Torsional levels of 1,1-dichloropropane

Let φ be the H–C–C–C dihedral angle of 1,1-dichloropropane (SMILES CCC(Cl)Cl). In cm⁻¹, on 2π-periodic functions,

H = −(d/dφ)F(d/dφ) + V, F = 0.845 + 0.003 cos φ − 0.104 cos 2φ,
V = 1021 − 211 cos φ − 202 cos 2φ + 991 cos 3φ + 12 cos 4φ.

V was fitted to MP2/def2-TZVP energies along a relaxed scan (rms error 8 cm⁻¹), and F to the inverse reduced moment of inertia; the rounded numbers define H. Let E₀ < E₁ < … be the levels whose states are even in φ. Bound the ground level E₀ and the spacings above it, and find what they prove about the shape of 1,1-dichloropropane. All claims are about this model, not about experiment.

Bounds, including derived ones, the tabulated min U and any figure marked "at least" or "at most", are rounded outwards (lower ones down, upper ones up). Percentages come from the printed numbers.

Between 0° and 180°, V peaks at 0° (1611.0) and 119° (2214.8). The well at 56° has V = 0.633 and V″ = 8690.49, so its harmonic quantum is √(2·0.886408·8690.49) = 124.123 and its harmonic ground level 62.695. The well at 180° has V = 51.000 and V″ = 9324.00, so its harmonic quantum is √(2·0.738000·9324.00) = 117.313 and its harmonic ground level 109.657.

For any S(φ), Barta's inequality with exp S gives E₀ ≥ min U, where U = V − (FS′)′ − FS′². A cosine series S makes U a polynomial in cos φ, whose minimum is checked by Sturm's theorem.

S = 16 cos φ − 7 cos 2φ gives U ≈ 823.7 − 7.9 cos φ − 99.0 cos 2φ + 787.9 cos 3φ + 90.7 cos 4φ + 11.8 cos 5φ − 5.1 cos 6φ, with the minima 17.9 at 56° and 18.5 at 180°.

S = −1.222 cos φ + 3.357 cos 2φ − 8.37 cos 3φ gives a U with the minima 60.47 at 53°, 60.53 at 64° and 61.10 at 164°.

S = 6.96 cos φ − 2.922 cos 2φ − 5.475 cos 3φ − 1.0658 cos 4φ gives a U with the minima 61.01 at 52°, 61.01 at 61° and 61.02 at 180°.

cosines in S | best min U found | distance to the upper bound 62.104475, relative to the zero-point energy 61.5 | time
1 | 0.6 | 100% | 60 ms
2 | 17.8 | 72% | 90 ms
3 | 60.4 | 2.8% | 200 ms
4 | 61.0 | 1.8% | 200 ms
6 | 62.052 | 0.085% | 300 ms
8 | 62.092 | 0.020% | 500 ms
12 | 62.10424 | 0.00038% | 1.2 s

Excited levels need another argument. Keep cos mφ for m ≤ M. Within the omitted waves H ≥ 0.738m², and only the first 4 of them couple back, so a finite matrix bounds every level from below. That floor passes E₁ only from m ≈ √(109.4/0.738) = 12.2. The upper ends are Ritz values, and the results after this table use M = 48.

M | E₀ | E₁ | time
8 | [−218, 125] | [−202, 175] | 9 ms
16 | [−72, 65] | [−43, 114] | 10 ms
24 | [61.94, 62.15] | [108.4, 109.6] | 20 ms
32 | [62.10435, 62.10454] | [109.4103, 109.4118] | 30 ms
40 | [62.104474, 62.104475] | [109.411261, 109.411263] | 40 ms
48 | [62.104474, 62.104475] | [109.411261, 109.411262] | 60 ms

In this table Barta's bound with 4 cosines is passed at M = 24. The lowest harmonic level, 62.695, is too high by at least 0.59.

With E₁ in [109.411261, 109.411262], the spacing E₁ − E₀ is 47.306 to 47.307. The same truncation works in the other sector, where the bounds are subtracted before rounding. Among sin mφ, the lowest level is at most 5×10⁻⁹ above E₀. E₀ is about 1548.9 below the lowest peak, at 0°.

Which levels belong to the well at 180°? A Ritz vector's residual, over the certified distance to the neighbouring levels, bounds the error in any probability (Davis–Kahan), here by 2×10⁻⁵. The weights from 119° to 180°, with its symmetric images, are:

level | energy | weight
E₀ | [62.104474, 62.104475] | ≤ 0.001
E₁ | [109.411261, 109.411262] | ≥ 0.999

So E₁ is the first of these levels to lie mostly in that range, and it is below the well's rim, 2214.8. That conformer of 1,1-dichloropropane is 47.306 to 47.307 cm⁻¹ above the ground level. Against the well at 56°, the minima alone would say 50.37, and the harmonic levels 46.96.

Gaps and ratios use the printed bounds unless stated. Intermediate decimals and uncertified values are each rounded from full precision, but the harmonic levels and the differences between wells use the printed ones.